Six quantum particles joined as an octahedron: bounds from springs

Six distinguishable particles of mass 1, except that number 6 has mass 4, move in the one-dimensional continuum at zero total momentum. They are bonded along 12, 13, 14, 15, 23, 24, 26, 35, 36, 45, 46, 56, and H = Σpᵢ²/2mᵢ + Σ_bonds v(r), with ħ = 1. Bound the ground-state energy E for v = √r and v = r³.

Bounds are rounded outwards (lower ones down, upper ones up), and the constants in their formulas in the safe direction. Percentages come from the printed numbers.

If the kinetic energy is at least Σap², with each p conjugate to its bond, then E is at least the sum of the lowest levels e(a) of ap² + v. The naive split divides each particle's 1/2m equally among its bonds. Any springs kr²/2 on the bonds give a split that wastes nothing: if their ground state has ⟨r²⟩ = (1/2)D on a bond, then a = kD²/2 and p = Σₗ⟨rₗ·r⟩pₗ/⟨r²⟩ (optimized Hall–Post). In the tables D, a and e are rounded down in turn, and sums count each bond of a row. For k = 1 the normal modes' z = ω² solve (z − 4)²(z − 6)(z² − 7z + 9) = 0, and are 1.70, 4, 4, 5.30, 6, so Σω = ΣD ≈ 10.1.
bonds | naive a | D | a
12, 13, 14, 15 | 1/8 + 1/8 = 1/4 | 0.90676 | 0.41110
23, 24, 35, 45 | 1/8 + 1/8 = 1/4 | 0.90824 | 0.41244
26, 36, 46, 56 | 1/8 + 1/32 = 5/32 | 0.69874 | 0.24411

For v = √r, scaling gives e(a) ≥ 1.05961 a^(1/5). The best springs obey k ∝ 1/D^(3/4), solved by iteration (0.05 s) and rounded.
bond | naive e | e at k = 1 | tuned k | D | a | e
12 (×4) | 0.803 | 0.88702 | 0.79 | 1.00682 | 0.40040 | 0.88235
23 (×4) | 0.803 | 0.88760 | 0.8 | 0.99078 | 0.39265 | 0.87891
26 (×4) | 0.730 | 0.79921 | 1 | 0.73078 | 0.26701 | 0.81367
Summing over bonds gives E ≥ 9.344 (naive), 10.29532 (k = 1) and 10.29972 (tuned k). Parabolas α + 1.1 kr²/2 that touch v lie above it, so envelope theory gives Σα + (1/2)Σω ≤ 7.287 + 4.638 × √1.1, and E ≤ 12.152. A Gaussian with variances sD has ⟨H⟩ ≤ 1.1595/s + 9.6162 s^(1/4), so E ≤ 10.390 at s = 0.558. Write it as exp(−ρ²/4s). Any function of this hyperradius ρ sees at most −0.92760∇² + 6.6835 √ρ in 5 dimensions, the operator that reproduces those terms, so E ≤ 10.359. A sum of 50 Gaussians reaches 10.344 (15 s).
Thus 10.29972 ≤ E ≤ 10.344. Relative to the best upper bound, the three splits fall short by 9.7%, 0.47% and 0.43%, and the envelope misses by 17%. Tuning the springs closes 9% of the gap left at k = 1.

For v = r³, scaling gives e(a) ≥ 1.02294 a^(3/5). The best springs obey k ∝ √D, solved by iteration (0.05 s) and rounded.
bond | naive e | e at k = 1 | tuned k | D | a | e
12 (×4) | 0.4452 | 0.60009 | 1 | 0.91152 | 0.41543 | 0.60387
23 (×4) | 0.4452 | 0.60126 | 1 | 0.91906 | 0.42233 | 0.60987
26 (×4) | 0.3358 | 0.43893 | 0.89 | 0.72367 | 0.23304 | 0.42688
Summing over bonds gives E ≥ 4.9048 (naive), 6.56112 (k = 1) and 6.56248 (tuned k). Parabolas α + 1.76 kr²/2 that touch v lie below it, so envelope theory gives Σα + (1/2)Σω ≥ −1.0924 + 4.9493 × √1.76, and E ≥ 5.4735. A Gaussian with variances sD has ⟨H⟩ ≤ 1.23734/s + 15.1087 s^(3/2), so E ≤ 6.5989 at s = 0.313. Functions of its hyperradius see at most −0.989872∇² + 1.18350 ρ³ in 5 dimensions, so E ≤ 6.5832. A sum of 50 Gaussians reaches 6.5786 (3.4 s).
Thus 6.56248 ≤ E ≤ 6.5786. Relative to the best upper bound, the three splits fall short by 25%, 0.27% and 0.25%, and the envelope misses by 17%. Tuning the springs closes 8% of the gap left at k = 1.